Exactly solvable pieces for the spin-1/2 Heisenberg model on a modulated body-centred cubic lattice, J = (1, 1/3)

Spins 1/2 sit on an infinite body-centred cubic lattice with a periodic pattern of couplings. Its 3D cell has four sites (A1, A2, B, C), and B(−1,0,0) is B shifted by (−1,0,0) cells. Each cell's 16 bonds form two symmetry classes:
class 1, J₁ = 1: A1–B, A1–B(−1,0,0), A1–B(0,1,0), A1–B(−1,1,0), A2–B, A2–B(−1,0,0), A2–B(0,1,0), A2–B(−1,1,0) (making sheets)
class 2, J₂ = 1/3: A1–C(0,0,−1), A1–C(−1,0,−1), A1–C(0,1,−1), A1–C(−1,1,−1), A2–C, A2–C(−1,0,0), A2–C(0,1,0), A2–C(−1,1,0) (making sheets)
H = Σ J Sᵢ·Sⱼ counts each bond once, with ħ = 1. Bound the ground-state energy per site, e.

Decimal bounds are rounded outwards (lower ones down, upper ones up). Gaps and percentages come from the printed numbers.

Let cₖ be the mean of ⟨S·S⟩ over class k. The classes have 2 and 2 bonds per site, so e = 2c₁ + (2/3)c₂. An operator inequality on a small piece, averaged over its symmetry copies, constrains c₁ and c₂ in any state. Minimizing e under such constraints gives a lower bound. A piece's sites are numbered as listed, and a sum of spins shares its letter with its quantum number.

Single bonds allow −3/4 ≤ c₁, c₂ ≤ 1/4, so e ≥ −2, with the optimum c = (−3/4, −3/4).

Stars.
(a) On the eight-arm star {B, A1, A2, A1(1,0,0), A1(0,−1,0), A2(1,0,0), A2(0,−1,0), A1(1,−1,0), A2(1,−1,0)}, K = S₂+…+S₉ and T = S₁+K give S₁·K = (1/2)T(T+1) − (1/2)K(K+1) − 3/8, with minimum −5/2 at (K, T) = (4, 7/2) (next −2 at (3, 5/2), then −3/2 at (2, 3/2)). Its eight bonds of class 1 give 8c₁ ≥ −5/2, which the last optimum's −6 violates.
(b) The eight-arm star {A1, B, B(−1,0,0), B(0,1,0), C(0,0,−1), B(−1,1,0), C(−1,0,−1), C(0,1,−1), C(−1,1,−1)} has the levels of (a). Its bonds 1–2, 1–3, 1–4, 1–6 (class 1) and 1–5, 1–7, 1–8, 1–9 (class 2) give 4c₁ + 4c₂ ≥ −5/2, which the last optimum's −6 violates.
By (a) and (b), e = (1/6)(8c₁) + (1/6)(4c₁ + 4c₂) ≥ −5/12 − 5/12 = −5/6, now at c = (−5/16, −5/16).

Complete multipartite pieces.
(c) On the complete bipartite graph of 2 + 4 sites {A1, A2, B, B(−1,0,0), B(0,1,0), B(−1,1,0)}, K = S₁+S₂, L = S₃+S₄+S₅+S₆ and T = K+L give K·L = (1/2)T(T+1) − (1/2)L(L+1) − (1/2)K(K+1), with minimum −3 at (K, L, T) = (1, 2, 1) (next −2 at (1, 1, 0)). Its eight bonds of class 1 give 8c₁ ≥ −3, which the last optimum's −5/2 satisfies.
They gain nothing, as c = (−5/16, −5/16) still satisfies all 5 inequalities kept for these pieces. The others aren't listed here.

Trial states give upper bounds.
Put B and C down and A1 and A2 up in every cell. Then 8 of 8 and 8 of 8 bonds are antiparallel, so c = (−1/4, −1/4) and e ≤ −2/3 < −0.6666.
On each antiparallel bond, with i up and j down, now apply exp(−2iθ SˣᵢSʸⱼ), and write s = sin θ, u = cos θ. These gates commute, and a partner of spin S shortens a site's mean spin by u^(2S). Summing 2S over a site's partners gives m = 8. With g = uᵐ⁻¹, a gated bond's ⟨S·S⟩ is multiplied by gᵢgⱼ + s(gᵢ + gⱼ):
  c₁ = −(1/4)u¹⁴ − (1/2)su⁷
  c₂ = −(1/4)u¹⁴ − (1/2)su⁷
At s = 0.13, c ≈ (−0.2831, −0.2831) and e ≤ −0.7549.

Each row keeps the pieces above it, except in the last column. Gaps run from the exact fractions above to the −0.7549 of the gated state, relative to its magnitude.
pieces added | inequalities kept for these pieces (the strongest for each left side) | e ≥ | gap | e ≥ from these and single bonds
single bonds | 4 | −2.0000 | 165% | −2.0000
stars | 7 | −0.8334 | 10% | −0.8334
complete multipartite pieces | 5 | −0.8334 | 10% | −1.0000
The last column also rests on:
  8c₂ ≥ −3, from equal weights on the complete bipartite graph of 2 + 4 sites {A1, A2(0,0,−1), C(0,0,−1), C(−1,0,−1), C(0,1,−1), C(−1,1,−1)}
  for complete multipartite pieces, e = (1/4)(8c₁) + (1/12)(8c₂) ≥ −3/4 − 1/4 = −1
Of the inequalities kept in all rows together, eight aren't printed above, as no bound in the table needs them.

So −0.8334 ≤ e ≤ −0.7549. The gated state leaves slack 0.2352 in (a) and 0.2352 in (b). Multiplied by 1/6 and 1/6, that is 50% and 50% of the gap of 0.0785. With e ≤ −0.7549, single bonds and the lettered inequalities force −0.313 ≤ c₁ ≤ −0.253; −0.372 ≤ c₂ ≤ −0.194. Separable pairs have c₁ ≥ −1/4, so there are entangled bonds in class 1.